The best shape of cluster for the attractive Hubbard model on the hyperhoneycomb lattice at n = 1/4

Spin-½ electrons move on an infinite three-dimensional lattice with sites A, B, C and D in each cell. Each cell's bonds, with the far end's cell offset in brackets, are of two types:
  α (zigzag chains): A–B, C–D, B–A(1,0,0), D–C(0,1,0), with t = 1
  β (between chains): B–C, D–A(0,0,1), with t = 1.5
Each site has three bonds.

  H = −Σ_bonds t T_ij + Σ_sites U d_i,

with T_ij = Σ_σ (c†_iσ c_jσ + h.c.), n_i = n_i↑ + n_i↓ and d_i = n_i↑ n_i↓. Here U = −6. There are n = 1/4 electrons per site, or 1 per cell, and e is the ground-state energy per site.

Which of these clusters of five sites gives the highest lower bound on e? Sites are named by position, so B100 is site B of cell (1,0,0).
  (a) A000 B000 A100 B100 C100
  (b) A000 B000 C000 A100 B100
  (c) A000 B000 C000 D000 C010
  (d) A000 B000 C000 D000 A100
  (e) A000 B000 C000 D000 A001
  (f) A001 B001 C001 D100 A101
  (g) B000 C000 D000 B010 C010

Bounds are rounded outwards (lower ones down, upper ones up), and a tiny safety margin can shift even round values. Gaps come from the printed numbers.

Averaging a ground state over the lattice's symmetries keeps its energy and gives equivalent terms equal means. All sites are equivalent. So if a cluster operator h has the same total coefficient, for each type of term, as one cell of H − μ Σ n_i, then 4e − μ = ⟨h⟩, which is at least the lowest level λ of h over all sectors of particle number and Sᶻ. Each bound has its own best μ, and a cluster's means refer to a mixture of the lowest states of h with the right density. A cell has four α bonds and two β bonds, so with the sites numbered as listed, equal weights are:
cluster | bonds | shape | weight of a bond (α, β) | of a site
(a) | α 12 23 34, β 45 | path | 4/3, 2 | 4/5
(b) | α 12 24 45, β 23 | tree | 4/3, 2 | 4/5
(c) | α 12 34 45, β 23 | path | 4/3, 2 | 4/5
(d) | α 12 25 34, β 23 | tree | 4/3, 2 | 4/5
(e) | α 12 34, β 23 45 | path | 2, 1 | 4/5
(f) | α 12 25, β 23 45 | tree | 2, 1 | 4/5
(g) | α 23 35, β 12 45 | path | 2, 1 | 4/5

Upper bounds come from trial states. Uncorrelated sites, filled at random so as to minimize just the on-site terms, have energy −0.75. A BCS state (on-site pair amplitudes up to 0.27) gives e ≤ −1.0249. Separate rods holding 5/6 of the bonds, in matrix-product states of bond dimension 50, give e ≤ −1.0177. A gap is the distance from a lower bound to −1.0249, relative to the energy −0.75 + 1.0249 = 0.2749 gained over the uncorrelated sites.

Each bound is at its best μ. N lists the particle numbers in one optimal mixture, with uncertified probabilities.
cluster | equal weights | optimized weights | gap | N | seconds
(a) | −1.4386 | −1.1880 | 59% | 0 (0.353), 1 (0.044), 2 (0.603) | 0.2
(b) | −1.4903 | −1.1606 | 49% | 0 (0.36), 1 (0.03), 2 (0.61) | 0.2
(c) | −1.4809 | −1.1717 | 53% | 0 (0.37), 1 (0.01), 2 (0.62) | 0.2
(d) | −1.5239 | −1.1548 | 47% | 0 (0.37), 1 (0.01), 2 (0.62) | 0.2
(e) | −1.2762 | −1.1725 | 54% | 0 (0.37), 1 (0.01), 2 (0.62) | 0.2
(f) | −1.3808 | −1.1551 | 47% | 0 (0.373), 2 (0.623), others (0.004) | 0.1
(g) | −1.3328 | −1.1781 | 56% | 0 (0.375), 2 (0.625) | 0.1

Cluster (d) is best after optimization, while with equal weights (e) is best. Reweighting helps (d) most, by 0.3691.

The weights of (a), at μ = −4.75, round to
  h = −0.36 T_12 − 1.28 T_23 − 2.36 T_34 − 3 T_45 + 0.18 d_1 − 2.28 d_2 − 6.99 d_3 − 13.07 d_4 − 1.84 d_5 + 0.08 n_1 + 1.89 n_2 + 5.09 n_3 + 9.29 n_4 + 2.65 n_5.
With 0, 1, 2, … electrons the lowest levels are about 0.000, −0.006, −0.003, 0.05, 0.21, 1.00, 1.39, 4.21, 5.04, 11.39, 14.00. The proved minimum gives e ≥ [−0.0063 − 4.75]/4 ≥ −1.1891. A separate certificate, not shown, has less rounded coefficients, and its own minimum over all particle numbers gives −1.1880.

For (d), at μ = −4.62, h is the sum over rows of the coefficient times the average of the operators.
operators | equal share | mean at equal shares (uncertified) | optimized coefficient, rounded
T_ij on α bonds, total −4:
  T_12, T_25 | 2/3 | 0.29 | −3.3
  T_34 | 1/3 | 0.24 | −0.7
d_i, total −24:
  d_1, d_5 | 2/5 | 0.003 | −3.56
  d_2 | 1/5 | 0.21 | −14.41
  d_3 | 1/5 | 0.16 | −6.4
  d_4 | 1/5 | 0.002 | 0.37
n_i, total 18.48:
  n_1, n_5 | 2/5 | 0.04 | 3.23
  n_2 | 1/5 | 0.63 | 10.12
  n_3 | 1/5 | 0.52 | 4.99
  n_4 | 1/5 | 0.03 | 0.14
The terms that leave no choice add −3 T_23.
The levels are about 0.000, 0.006, 0.002, 0.14, 0.53, 1.41, 1.77, 3.47, 4.21, 11.20, 12.96. The proved minimum gives e ≥ [−0.0001 − 4.62]/4 ≥ −1.1551. A separate certificate with less rounded coefficients gives −1.1548. Equal weights let ⟨n_2⟩ exceed ⟨n_4⟩ by 0.60, and the optimum brings both to about 0.25.

The gap 0.1299 of (d) splits among the terms of H by the difference of their uncertified means:
term | coefficient per site | mean in the bound | in the best trial state | part of the gap
T_ij on α bonds | −1 | 0.4035 | 0.2457 | 0.158
T_ij on β bonds | −0.75 | 0.4202 | 0.3325 | 0.066
d_i | −6 | 0.0727 | 0.0883 | −0.094

Two shapes can share H, each adding its own λ. Pairing (d) with (a), (b), (c), (e), (f) or (g) gains nothing at this precision.

Result: −1.1548 ≤ e ≤ −1.0249, a gap of 47%. The lower bound comes from the separate certificate for cluster (d).

With U tripled, the optimized bounds become (a) −2.4230, (b) −2.3903, (c) −2.4156, (d) −2.3865, (e) −2.4181, (f) −2.3868 and (g) −2.4185, so the lead is unchanged.